Is the CCSD density matrix that of any state? Acrylamide (C₃H₅NO) with C2–C3 at 2.5 Å, (10e, 9o)

The model geometry is planar Cs, with these bond lengths in Å: C1–C2 1.32; C2–C3 1.49; C3–N 1.36; C3–O 1.21; C1–H1 1.08; C1–H2 1.08; C2–H3 1.08; N–H4 1.01; N–H5 1.00. Angles: C3–C2–C1 121°, N–C3–C2 114°, O–C3–C2 124°, H3–C2–C1 122°, H1–C1–C2 120°, H2–C1–C2 123°, H4–N–C3 119°, H5–N–C3 123°. Dihedrals: N–C3–C2–C1 180°, C3–C2–C1–H1 0°, H4–N–C3–C2 180°. From there C2–C3 is set to 2.5 Å, the pieces moving rigidly. H is the Coulomb Hamiltonian of 10 electrons in the 9 natural orbitals of a ¹A′ CASSCF/6-31G solution, with 14 inner orbitals (14 a′) kept full. This finite model is defined by its integrals in double precision, and its lower bounds say nothing about the continuum.

Orbitals (Cs labels; main atomic weights):
1 (a″): π(C3–N); N 2p 87%, C3 2p 12%
2 (a′): σ(C3–O); O 2p 65%, C3 2p 19%
3 (a″): π(C3–O); O 2p 71%, C3 2p 26%
4 (a″): π(C1–C2); C2 2p 50%, C1 2p 50%
5 (a′): σ(C2–C3); C2 2p 39%, C3 2p 30%, C3 2s 12%
6 (a′): σ*(C2–C3); C2 2p 36%, C3 2p 25%, C3 2s 15%
7 (a″): π*(C1–C2); C1 2p 50%, C2 2p 50%
8 (a″): π*(C3–N, C3–O); C3 2p 58%, O 2p 27%
9 (a′): σ*(C3–O); C3 2p 35%, O 2p 23%, C3 2s 14%, non-valence 14%

The determinant Φ with occupations |222220000⟩ lies at −245.5454 hartree. E is H's lowest singlet eigenvalue, in millihartree (mEh) from there, and −E will be called the correlation energy. Which positivity conditions do the CCSD moments break, and does that take the CCSD energy below E?

Energy bounds are rounded outwards (lower ones down, upper ones up), and the Hartree–Fock, MP2, CCSD and CCSD(T) energies towards E. The bounds' gaps, and the percentages that follow, come from the printed numbers.

⟨H⟩ is linear in the one- and two-electron density matrices (the moments), so its minimum under conditions that every state obeys is a lower bound, here certified in interval arithmetic. The minimizing moments are called the optimum. With annihilators a, occupations n = a†a and their total N, ⟨B†B⟩ ≥ 0 for any linear combination B of monomials aa (D), a†a† (Q) or a†a (G). For aaa (T1) or a†aa (T2), the three-electron terms cancel in ⟨B†B + BB†⟩ ≥ 0. The moments are spin-invariant, and obey the sum rules ⟨X(N − 10)⟩ = ⟨XS_z⟩ = 0 for X = 1 or a†a.

Full CI (2,676 ¹A′ functions) gives a state Ψ with the leading weights |222220000⟩ 0.803, |222202000⟩ 0.101, |222020200⟩ 0.038, |220220020⟩ 0.016, |222111100⟩ 0.0098, |211220011⟩ 0.0081. Ψ proves E ≤ −171.626 and is numerically exact, so a lower bound's gap to that is its own slack. MP2, CCSD (iterated from the CISD amplitudes) and CCSD(T) are floating-point values for the same H, on the restricted Hartree–Fock solution that Φ relaxes to. Its HOMO–LUMO gap is 0.47 hartree. In mEh from Φ, it lies at −0.927, MP2 at −116.734, CCSD at −169.569 and CCSD(T) at −171.367.

The CCSD moments are symmetrized matrix elements between its left (Λ) and right states. They obey the sum rules and give its energy, but since the two states differ, squares need not be positive. Like the optima, they are uncertified. In this selection, n with no arrow counts both spins, and S is an orbital's spin.
rounded mean of | Ψ | CCSD | DQG+T1+T2 | DQG
n₁ | 1.998 | 1.998 | 1.997 | 1.994
n₂ | 1.977 | 1.979 | 1.977 | 1.974
n₃ | 1.944 | 1.946 | 1.943 | 1.933
n₄ | 1.898 | 1.897 | 1.897 | 1.890
n₅ | 1.764 | 1.768 | 1.764 | 1.760
n₆ | 0.238 | 0.234 | 0.238 | 0.249
n₇ | 0.102 | 0.103 | 0.103 | 0.110
n₈ | 0.059 | 0.056 | 0.060 | 0.068
n₉ | 0.020 | 0.020 | 0.021 | 0.022
a†₆↑a†₆↓a₅↓a₅↑ | −0.309 | −0.307 | −0.309 | −0.316
a†₇↑a†₇↓a₄↓a₄↑ | −0.207 | −0.208 | −0.207 | −0.218
a†₈↑a†₈↓a₃↓a₃↑ | −0.138 | −0.136 | −0.138 | −0.147
S₃·S₈ | −0.008 | −0.007 | −0.008 | −0.007
S₄·S₅ | −0.008 | −0.009 | −0.008 | −0.002

An eigenvalue is the least value of a condition's mean square over B with coefficients of norm 1. For the CCSD moments:
condition | eigenvalue | its operator B
D | −0.00097 | 0.70 a₇↓a₆↑ − 0.70 a₇↑a₆↓ + …
Q | −0.00098 | 0.70 a†₄↑a†₅↓ − 0.70 a†₄↓a†₅↑ + …
G | −0.0014 | 0.52 a†₄↑a₇↑ + 0.52 a†₄↓a₇↓ − 0.43 a†₅↑a₆↑ − 0.43 a†₅↓a₆↓ − 0.13 a†₆↑a₅↑ + …
T1 | −0.00027 | 0.69 a₇↓a₆↑a₁↑ − 0.68 a₇↑a₆↓a₁↑ − 0.11 a₉↓a₈↑a₁↑ + 0.10 a₈↑a₆↓a₁↑ + …
T2 | −0.0030 | 0.48 n₆↑a₅↑ + 0.46 n₆↓a₅↑ − 0.44 a†₅↓a₆↓a₆↑ − 0.42 n₅↓a₅↑ + 0.16 a†₇↓a₆↓a₄↑ + …

CCSD violates D, for example on orbitals 4 [π(C1–C2)] and 7 [π*(C1–C2)]. Take B₁ = a₄↓a₄↑ and B₂ = a₇↓a₇↑.
rounded mean of | Ψ | CCSD
B₁†B₁ = n₄↑n₄↓ | 0.9437 | 0.9421
B₂†B₂ = n₇↑n₇↓ | 0.0455 | 0.0454
B₁†B₂ = a†₄↑a†₄↓a₇↓a₇↑ | −0.2070 | −0.2076
In the last column the cross term's size exceeds the Cauchy–Schwarz limit √(0.9421×0.0454) = 0.2068. For B = 2B₁ + 9B₂, ⟨B†B⟩ = 4×0.9421 + 81×0.0454 − 36×0.2076 = −0.0278, against 0.0083 in Ψ.

CCSD violates Q, for example on orbitals 4 [π(C1–C2)], 5 [σ(C2–C3)], 6 [σ*(C2–C3)] and 7 [π*(C1–C2)]. Take B₁ = a†₆↑a†₇↓, B₂ = a†₆↓a†₇↑ and B₃ = a†₄↑a†₅↓.
rounded mean of | Ψ | CCSD
B₁†B₁ = (1−n₆↑)(1−n₇↓) = 1 − n₆↑ − n₇↓ + n₆↑n₇↓ | 0.8411 | 0.8374
B₂†B₂ = (1−n₆↓)(1−n₇↑) = 1 − n₆↓ − n₇↑ + n₆↓n₇↑ | 0.8411 | 0.8374
B₃†B₃ = (1−n₄↑)(1−n₅↓) = 1 − n₄↑ − n₅↓ + n₄↑n₅↓ | 0.0109 | 0.0060
B₁†B₂ = a₇↓a₆↑a†₆↓a†₇↑ = a†₆↓a†₇↑a₇↓a₆↑ | −0.0050 | −0.0058
B₁†B₃ = a₇↓a₆↑a†₄↑a†₅↓ = a†₄↑a†₅↓a₇↓a₆↑ | −0.0529 | −0.0575
B₂†B₃ = a₇↑a₆↓a†₄↑a†₅↓ = a†₄↑a†₅↓a₇↑a₆↓ | 0.0462 | 0.0461
For B = B₁ − B₂ + 15B₃, the last column gives ⟨B†B⟩ = 0.8374 + 0.8374 + 225×0.0060 + 2×0.0058 − 30×0.0575 − 30×0.0461 = −0.0716, against 1.1717 in Ψ.

CCSD violates G, for example on orbitals 4 [π(C1–C2)], 5 [σ(C2–C3)], 6 [σ*(C2–C3)] and 7 [π*(C1–C2)]. Take B₁ = a†₆↓a₄↓ and B₂ = a†₅↑a₇↑.
rounded mean of | Ψ | CCSD
B₁†B₁ = n₄↓(1−n₆↓) = n₄↓ − n₄↓n₆↓ | 0.83903 | 0.83526
B₂†B₂ = (1−n₅↑)n₇↑ = n₇↑ − n₅↑n₇↑ | 0.00876 | 0.00375
B₁†B₂ = a†₄↓a₆↓a†₅↑a₇↑ = a†₄↓a†₅↑a₇↑a₆↓ | −0.05287 | −0.05750
In the last column the cross term's size exceeds the Cauchy–Schwarz limit √(0.83526×0.00375) = 0.05597. For B = B₁ + 13B₂, ⟨B†B⟩ = 0.83526 + 169×0.00375 − 26×0.05750 = −0.02599, against 0.94485 in Ψ.

CCSD violates T1, for example on orbitals 1 [π(C3–N)], 4 [π(C1–C2)], 5 [σ(C2–C3)], 6 [σ*(C2–C3)] and 7 [π*(C1–C2)]. Take B₁ = a₅↓a₄↑a₁↑, B₂ = a₅↑a₄↓a₁↑, B₃ = a₇↓a₆↑a₁↑ and B₄ = a₇↑a₆↓a₁↑ (braces are anticommutators).
rounded mean of | Ψ | CCSD
{B₁†, B₁} = n₁↑n₄↑n₅↓ + (1−n₁↑)(1−n₄↑)(1−n₅↓) = 1 − n₁↑ − n₄↑ − n₅↓ + n₁↑n₄↑ + n₁↑n₅↓ + n₄↑n₅↓ | 0.84142 | 0.83748
{B₂†, B₂} = n₁↑n₄↓n₅↑ + (1−n₁↑)(1−n₄↓)(1−n₅↑) | 0.84118 | 0.83727
{B₃†, B₃} = n₁↑n₆↑n₇↓ + (1−n₁↑)(1−n₆↑)(1−n₇↓) | 0.01178 | 0.00687
{B₄†, B₄} = n₁↑n₆↓n₇↑ + (1−n₁↑)(1−n₆↓)(1−n₇↑) | 0.01168 | 0.00679
{B₁†, B₂} = [n₁↑ + (1−n₁↑)]a†₄↑a†₅↓a₅↑a₄↓ = a†₄↑a†₅↓a₅↑a₄↓ | −0.00502 | −0.00584
{B₁†, B₃} = [n₁↑ + (1−n₁↑)]a†₄↑a†₅↓a₇↓a₆↑ = a†₄↑a†₅↓a₇↓a₆↑ | −0.05287 | −0.05750
{B₁†, B₄} = [n₁↑ + (1−n₁↑)]a†₄↑a†₅↓a₇↑a₆↓ = a†₄↑a†₅↓a₇↑a₆↓ | 0.04620 | 0.04611
{B₂†, B₃} = [n₁↑ + (1−n₁↑)]a†₄↓a†₅↑a₇↓a₆↑ = a†₄↓a†₅↑a₇↓a₆↑ | 0.04620 | 0.04611
{B₂†, B₄} = [n₁↑ + (1−n₁↑)]a†₄↓a†₅↑a₇↑a₆↓ = a†₄↓a†₅↑a₇↑a₆↓ | −0.05287 | −0.05750
{B₃†, B₄} = [n₁↑ + (1−n₁↑)]a†₆↑a†₇↓a₇↑a₆↓ = a†₆↑a†₇↓a₇↑a₆↓ | −0.00500 | −0.00582
For B = B₁ − B₂ + 8B₃ − 9B₄, the last column gives ⟨B†B + BB†⟩ = 0.83748 + 0.83727 + 64×0.00687 + 81×0.00679 + 2×0.00584 − 16×0.05750 − 18×0.04611 − 16×0.04611 − 18×0.05750 + 144×0.00582 = −0.00856, against 0.74426 in Ψ.

CCSD violates T2, for example on orbitals 1 [π(C3–N)], 4 [π(C1–C2)], 5 [σ(C2–C3)], 6 [σ*(C2–C3)] and 7 [π*(C1–C2)]. Take B₁ = a†₇↓a₄↑a₁↑, B₂ = a†₆↓a₅↑a₁↑, B₃ = a†₅↓a₆↑a₁↑ and B₄ = a†₄↓a₇↑a₁↑.
rounded mean of | Ψ | CCSD
{B₁†, B₁} = n₁↑n₄↑(1−n₇↓) + (1−n₁↑)(1−n₄↑)n₇↓ = n₇↓ + n₁↑n₄↑ − n₁↑n₇↓ − n₄↑n₇↓ | 0.94545 | 0.94451
{B₂†, B₂} = n₁↑n₅↑(1−n₆↓) + (1−n₁↑)(1−n₅↑)n₆↓ | 0.87659 | 0.87853
{B₃†, B₃} = n₁↑(1−n₅↓)n₆↑ + (1−n₁↑)n₅↓(1−n₆↑) | 0.11447 | 0.11277
{B₄†, B₄} = n₁↑(1−n₄↓)n₇↑ + (1−n₁↑)n₄↓(1−n₇↑) | 0.04948 | 0.05007
{B₁†, B₂} = −[n₁↑ + (1−n₁↑)]a†₄↑a†₆↓a₇↓a₅↑ = −a†₄↑a†₆↓a₇↓a₅↑ | 0.02800 | 0.03259
{B₁†, B₃} = −[n₁↑ + (1−n₁↑)]a†₄↑a†₅↓a₇↓a₆↑ = −a†₄↑a†₅↓a₇↓a₆↑ | 0.05287 | 0.05750
{B₁†, B₄} = −[n₁↑ + (1−n₁↑)]a†₄↑a†₄↓a₇↓a₇↑ = −a†₄↑a†₄↓a₇↓a₇↑ | 0.20697 | 0.20759
{B₂†, B₃} = −[n₁↑ + (1−n₁↑)]a†₅↑a†₅↓a₆↓a₆↑ = −a†₅↑a†₅↓a₆↓a₆↑ | 0.30946 | 0.30726
{B₂†, B₄} = −[n₁↑ + (1−n₁↑)]a†₄↓a†₅↑a₇↑a₆↓ = −a†₄↓a†₅↑a₇↑a₆↓ | 0.05287 | 0.05750
{B₃†, B₄} = −[n₁↑ + (1−n₁↑)]a†₄↓a†₆↑a₇↑a₅↓ = −a†₄↓a†₆↑a₇↑a₅↓ | 0.02800 | 0.03259
For B = 4B₁ − 4B₂ + 15B₃ − 21B₄, the last column gives ⟨B†B + BB†⟩ = 16×0.94451 + 16×0.87853 + 225×0.11277 + 441×0.05007 − 32×0.03259 + 120×0.05750 − 168×0.20759 − 120×0.30726 + 168×0.05750 − 630×0.03259 = −0.13814, against 1.51347 in Ψ.

The lower bounds L are:
conditions | L | gap over −E | seconds
DQ | −1413.006 | 723% | 0.3
DQG | −183.109 | 6.7% | 0.5
DQG+T1 | −175.884 | 2.5% | 1.2
DQG+T1+T2 | −172.219 | 0.35% | 11
Each comes with an identity ⟨H⟩ − L = a sum of squares, which holds for any moments that obey the sum rules. Split by condition, the certificates found give, in mEh:
certificate | moments | D | Q | G | T1 | T2 | rounding | ⟨H⟩ − L
DQ | Ψ | 627.056 | 614.323 | – | – | – | 0.001 | 1241.380
DQ | CCSD | 627.961 | 615.476 | – | – | – | 0.000 | 1243.437
DQG | Ψ | 1.125 | 1.811 | 8.546 | – | – | 0.001 | 11.483
DQG | CCSD | 0.848 | 1.818 | 10.873 | – | – | 0.001 | 13.540
DQG+T1 | Ψ | 0.070 | 0.251 | 2.261 | 1.676 | – | 0.000 | 4.258
DQG+T1 | CCSD | −0.048 | 0.116 | 4.303 | 1.945 | – | −0.001 | 6.315
DQG+T1+T2 | Ψ | 0.010 | 0.011 | 0.243 | 0.006 | 0.322 | 0.001 | 0.593
DQG+T1+T2 | CCSD | −0.049 | −0.011 | 0.925 | 0.008 | 1.777 | 0.000 | 2.650

CCSD is at least 2.057 mEh above E (about 1.2% of −E), although no state has its moments. CCSD(T) is at least 0.259 mEh above E (about 0.15% of −E). MP2 is at least 54.892 mEh above E (about 32% of −E).